Temple's inequality for the quantum dimer model on an open ladder of four rungs

The bonds ⟨ij⟩ are 1–2, 1–3, 2–4, 3–4, 3–5, 4–6, 5–6, 5–7, 6–8, 7–8. The states are the coverings of all sites by disjoint bonds. Each way of re-pairing two dimers has amplitude −t, and adds v to the energy of the covering that allows it. Enclose the lowest eigenvalue E₀ for
  (a) t = 1; v = 3
  (b) t = 1; v = 2
  (c) t = 1; v = 5
  (d) t = 3; v = 2

Bounds on energies and overlaps are rounded outwards (lower ones down, upper ones up). Percentages come from the rounded numbers as printed.

(a) No off-diagonal element is positive, so by Perron–Frobenius some ground state is nonnegative and has every symmetry. Up to the site permutations (1 2)(3 4)(5 6)(7 8) and (1 7)(2 8)(3 5)(4 6), the amplitudes (with their weights) are ψ₁ on [1–2 3–4 5–6 7–8] (1), ψ₂ on [1–2 3–4 5–7 6–8] (2), ψ₃ on [1–2 3–5 4–6 7–8] (1), ψ₄ on [1–3 2–4 5–7 6–8] (1). The weight w counts the configurations that share an amplitude. H is symmetric for the squared norm Σ wψ², and ⟨H⟩ = Σ wψ(Hψ)/Σ wψ². On the amplitudes, H acts as
  (Hψ)₁ = 9ψ₁ − 2ψ₂ − ψ₃
  (Hψ)₂ = −ψ₁ + 6ψ₂ − ψ₄
  (Hψ)₃ = −ψ₁ + 3ψ₃
  (Hψ)₄ = −2ψ₂ + 6ψ₄

Delete row and column 3. What is left maps (2, 4, 5) to (10, 17, 22), so none of its levels is below the smallest entry-by-entry ratio of the second vector to the first (Barta). By interlacing, the second level of these equations is at least β = 17/4. Then ⟨(H − E₀)(H − β)⟩ ≥ 0 gives E₀ ≥ ⟨H⟩ − σ²/(β − ⟨H⟩), for a state of variance σ² with ⟨H⟩ < β (Temple), while E₀ ≤ ⟨H⟩.

ψ = (1, 0, 4, 0) has Hψ = (5, −1, 11, 0), and
  ⟨ψ|ψ⟩ = 1 + 16 = 17
  ⟨ψ|Hψ⟩ = 5 + 44 = 49
  ⟨Hψ|Hψ⟩ = 25 + 2 + 121 = 148
So ⟨H⟩ = 49/17 ≤ 2.8824 and σ² = 148/17 − (49/17)² ≈ 0.3979. In terms of the three sums, Temple's bound is (β⟨ψ|Hψ⟩ − ⟨Hψ|Hψ⟩)/(β⟨ψ|ψ⟩ − ⟨ψ|Hψ⟩), so E₀ ≥ [(17/4)·49 − 148]/[(17/4)·17 − 49] = 241/93 ≥ 2.5913.

ψ = (3, 1, 16, 1) has Hψ = (9, 2, 45, 4), and
  ⟨ψ|ψ⟩ = 9 + 2 + 256 + 1 = 268
  ⟨ψ|Hψ⟩ = 27 + 4 + 720 + 4 = 755
  ⟨Hψ|Hψ⟩ = 81 + 8 + 2025 + 16 = 2130
So ⟨H⟩ = 755/268 ≤ 2.8172 and σ² = 2130/268 − (755/268)² ≈ 0.0113. Then E₀ ≥ [(17/4)·755 − 2130]/[(17/4)·268 − 755] = 4315/1536 ≥ 2.8092. This state's squared overlap with the ground state is at least (β − ⟨H⟩)/(β − E₀) (Eckart), and so by the lower bound at least 0.994.

Hence 2.8092 ≤ E₀ ≤ 2.8172, a gap of 4.4% of the trial energy's depth below the best unsymmetrized configuration (at 3). Numerically (uncertified) E₀ ≈ 2.81492, so the lower bound has 72% of the slack.

(b) Now
  (Hψ)₁ = 6ψ₁ − 2ψ₂ − ψ₃
  (Hψ)₂ = −ψ₁ + 4ψ₂ − ψ₄
  (Hψ)₃ = −ψ₁ + 2ψ₃
  (Hψ)₄ = −2ψ₂ + 4ψ₄

Delete row and column 3. What is left maps (1, 1, 1) to (4, 2, 2), so β = 2.

ψ = (1, 1, 3, 1) has Hψ = (1, 2, 5, 2), and
  ⟨ψ|ψ⟩ = 1 + 2 + 9 + 1 = 13
  ⟨ψ|Hψ⟩ = 1 + 4 + 15 + 2 = 22
  ⟨Hψ|Hψ⟩ = 1 + 8 + 25 + 4 = 38
So ⟨H⟩ = 22/13 ≤ 1.6924 and σ² = 38/13 − (22/13)² ≈ 0.0592. Then E₀ ≥ [2·22 − 38]/[2·13 − 22] = 3/2 = 1.5.

ψ = (3, 2, 9, 2) has Hψ = (5, 3, 15, 4), and
  ⟨ψ|ψ⟩ = 9 + 8 + 81 + 4 = 102
  ⟨ψ|Hψ⟩ = 15 + 12 + 135 + 8 = 170
  ⟨Hψ|Hψ⟩ = 25 + 18 + 225 + 16 = 284
So ⟨H⟩ = 170/102 = 5/3 ≤ 1.6667 and σ² = 284/102 − (170/102)² ≈ 0.0065. Then E₀ ≥ [2·170 − 284]/[2·102 − 170] = 28/17 ≥ 1.6470. This state's squared overlap with the ground state is at least 0.944.

Hence 1.6470 ≤ E₀ ≤ 1.6667, a gap of 5.9% of the trial energy's depth below the best unsymmetrized configuration (at 2). Numerically E₀ ≈ 1.6647, so the lower bound has 90% of the slack.

(c) Now
  (Hψ)₁ = 15ψ₁ − 2ψ₂ − ψ₃
  (Hψ)₂ = −ψ₁ + 10ψ₂ − ψ₄
  (Hψ)₃ = −ψ₁ + 5ψ₃
  (Hψ)₄ = −2ψ₂ + 10ψ₄

Delete row and column 3. What is left maps (1, 3, 4) to (9, 25, 34), so β = 25/3.

ψ = (0, 0, 1, 0) has Hψ = (−1, 0, 5, 0), and
  ⟨ψ|ψ⟩ = 1
  ⟨ψ|Hψ⟩ = 5
  ⟨Hψ|Hψ⟩ = 1 + 25 = 26
So ⟨H⟩ = 5/1 = 5 and σ² = 26/1 − (5/1)² = 1. Then E₀ ≥ [(25/3)·5 − 26]/[25/3 − 5] = 47/10 = 4.7.

ψ = (1, 0, 10, 0) has Hψ = (5, −1, 49, 0), and
  ⟨ψ|ψ⟩ = 1 + 100 = 101
  ⟨ψ|Hψ⟩ = 5 + 490 = 495
  ⟨Hψ|Hψ⟩ = 25 + 2 + 2401 = 2428
So ⟨H⟩ = 495/101 ≤ 4.9010 and σ² = 2428/101 − (495/101)² ≈ 0.0199. Then E₀ ≥ [(25/3)·495 − 2428]/[(25/3)·101 − 495] = 5091/1040 ≥ 4.8951. This state's squared overlap with the ground state is at least 0.998.

Hence 4.8951 ≤ E₀ ≤ 4.9010, a gap of 6.0% of the trial energy's depth below the best unsymmetrized configuration (at 5). Numerically E₀ ≈ 4.89668, so the upper bound has 73% of the slack.

(d) Now
  (Hψ)₁ = 6ψ₁ − 6ψ₂ − 3ψ₃
  (Hψ)₂ = −3ψ₁ + 4ψ₂ − 3ψ₄
  (Hψ)₃ = −3ψ₁ + 2ψ₃
  (Hψ)₄ = −6ψ₂ + 4ψ₄

Delete row and column 2. What is left maps (3, 5, 1) to (3, 1, 4), so β = 1/5.

ψ = (4, 4, 3, 4) has Hψ = (−9, −8, −6, −8), and
  ⟨ψ|ψ⟩ = 16 + 32 + 9 + 16 = 73
  ⟨ψ|Hψ⟩ = −36 − 64 − 18 − 32 = −150
  ⟨Hψ|Hψ⟩ = 81 + 128 + 36 + 64 = 309
So ⟨H⟩ = −150/73 ≤ −2.0547 and σ² = 309/73 − (150/73)² ≈ 0.0107. Then E₀ ≥ [(1/5)·(−150) − 309]/[(1/5)·73 + 150] = −1695/823 ≥ −2.0596. This state's squared overlap with the ground state is at least 0.997.

Hence −2.0596 ≤ E₀ ≤ −2.0547, a gap of 0.12% of the trial energy's depth below the best unsymmetrized configuration (at 2). Numerically E₀ ≈ −2.05600, so the lower bound has 73% of the slack.